The one-dimensional soft-Coulomb model of H–He–H

Four electrons on a continuous line repel by w(r) = 1/√(r² + 1), in atomic units. Fixed nuclei of charges 1, 2 and 1 at x = −3, 0 and 3 attract each with v(x) = −1/√((x + 3)² + 1) − 2/√(x² + 1) − 1/√((x − 3)² + 1). E is the lowest singlet, and E′ the lowest triplet. Nuclear repulsion is not included.

Bounds, including those on v and orbital energies, are rounded outwards (lower ones down, upper ones up). Gaps come from the printed numbers.

Cutting the line at ±13 with Neumann conditions can only lower E, and v ≥ −0.316 outside. With one, two, three or four electrons out there, their repulsion dropped and the rest bounded as below, the energy is at least −4.509 − 0.316 = −4.825, −3.649 − 2 × 0.316 = −4.281, −2.163 − 3 × 0.316 = −3.111 or −4 × 0.316 = −1.264. So a lower bound for |x| < 13 holds on the whole line, up to −4.825.

At the nuclei, v(0) = −1/√10 − 2 − 1/√10 = −2.632 and v(3) = −1/√37 − 2/√10 − 1 = −1.797. Inside the cuts, orbitals 1 to 6 have energies of at least −2.163, −1.637, −1.417, −1.080, −0.788, −0.601. Dropping w gives E ≥ −2 × 2.163 − 2 × 1.637 = −7.600.

A preliminary trial state gives E ≤ −4.98. Bazley's inequality w ≥ P[P(w + c)⁻¹P]⁻¹P − c holds for any projection P and shift c > 0. If P keeps the orbital products with energy under the cutoff −4.98 + 6c, all others stay at or above −4.98, and a finite matrix gives the bound. Projected singly, the pairs in the orbitals (1,1,2,2), even or odd under exchange, would trade means for harmonic means:
pair | number | ⟨w⟩ | 1/⟨1/(w + 0.02)⟩ − 0.02
(1,1) even | 1 | 0.729 | 0.651
(1,2) odd | 3 | 0.500 − 0.084 ≈ 0.416 | 0.364
(1,2) even | 1 | 0.500 + 0.084 ≈ 0.584 | 0.484
(2,2) even | 1 | 0.493 | 0.351
First order is about −7.600 + 0.729 + 3 × 0.416 + 0.584 + 0.493 ≈ −4.546. The cutoff −4.86 keeps 179 singlets and gives −5.003. The best trial state's main configurations in the first eight orbitals have these uncertified weights.
orbitals | energy | in that matrix's lowest state | in the best trial state
(1,1,2,2) | −2 × 2.163 − 2 × 1.637 = −7.600 | 0.4134 | 0.4114
(1,1,2,4) | −2 × 2.163 − 1.637 − 1.080 = −7.043 | 0.2661 | 0.2655
(1,1,3,3) | −2 × 2.163 − 2 × 1.417 = −7.160 | 0.1878 | 0.1824
(1,1,3,5) | −2 × 2.163 − 1.417 − 0.788 = −6.531 | 0.0385 | 0.0381
(1,2,2,3) | −2.163 − 2 × 1.637 − 1.417 = −6.854 | 0.0326 | 0.0365
(1,1,4,4) | −2 × 2.163 − 2 × 1.080 = −6.486 | 0.0287 | 0.0287
(1,1,2,6) | −2 × 2.163 − 1.637 − 0.601 = −6.564 | 0.0131 | 0.0132
all others | – | 0.0198 | 0.0242

Rayleigh–Ritz with walls at ±13 gives upper bounds, and gaps are relative to w's effect, 2.61.
c | cutoff | Neumann states | lower | upper | gap | time
0.02 | −4.86 | 179 | −5.003 | −4.986 | 0.65% | 0.099 s
0.15 | −4.08 | 473 | −4.9947 | −4.9882 | 0.25% | 0.20 s
0.3 | −3.18 | 1194 | −4.9917 | −4.9889 | 0.11% | 0.79 s
So −4.9917 ≤ E ≤ −4.9889. Removing electrons in turn (the least spin is lowest, by Lieb–Mattis) leaves [H–He–H]⁺ in [−4.50710, −4.50643], costing 0.48180 to 0.48527, then [H–He–H]²⁺ in [−3.64801, −3.64799], costing 0.85842 to 0.85911, then [H–He–H]³⁺ in [−2.16236, −2.16235], costing 1.48563 to 1.48566.

The same method encloses the other state.
state | bound without w (inside the cuts) | main orbitals and weight | lower | upper | minus E
lowest triplet | −7.380 | (1,1,2,3), 63% | −4.9624 | −4.9593 | [0.0265, 0.0324]

Moving the three nuclei gives:
spacings | nuclear repulsion | that plus E | E′ − E (≥ 0 by Lieb–Mattis)
2, 2 | 4w(2) + w(4) = 2.0314 | [−3.5591, −3.5534] | [0.1328, 0.1449]
2.5, 2.5 | 4w(2.5) + w(5) = 1.6817 | [−3.5744, −3.5695] | [0.0690, 0.0815]
3, 3 | 4w(3) + w(6) = 1.42931 | [−3.5624, −3.5595] | [0.0265, 0.0324]
3.5, 3.5 | 4w(3.5) + w(7) = 1.2403 | [−3.5624, −3.5559] | [0.0017, 0.0152]
4.5, 4.5 | 4w(4.5) + w(9) = 0.9782 | [−3.5715, −3.5643] | [0, 0.0083]
So along this path the total has a local minimum between (2, 2) and (3, 3).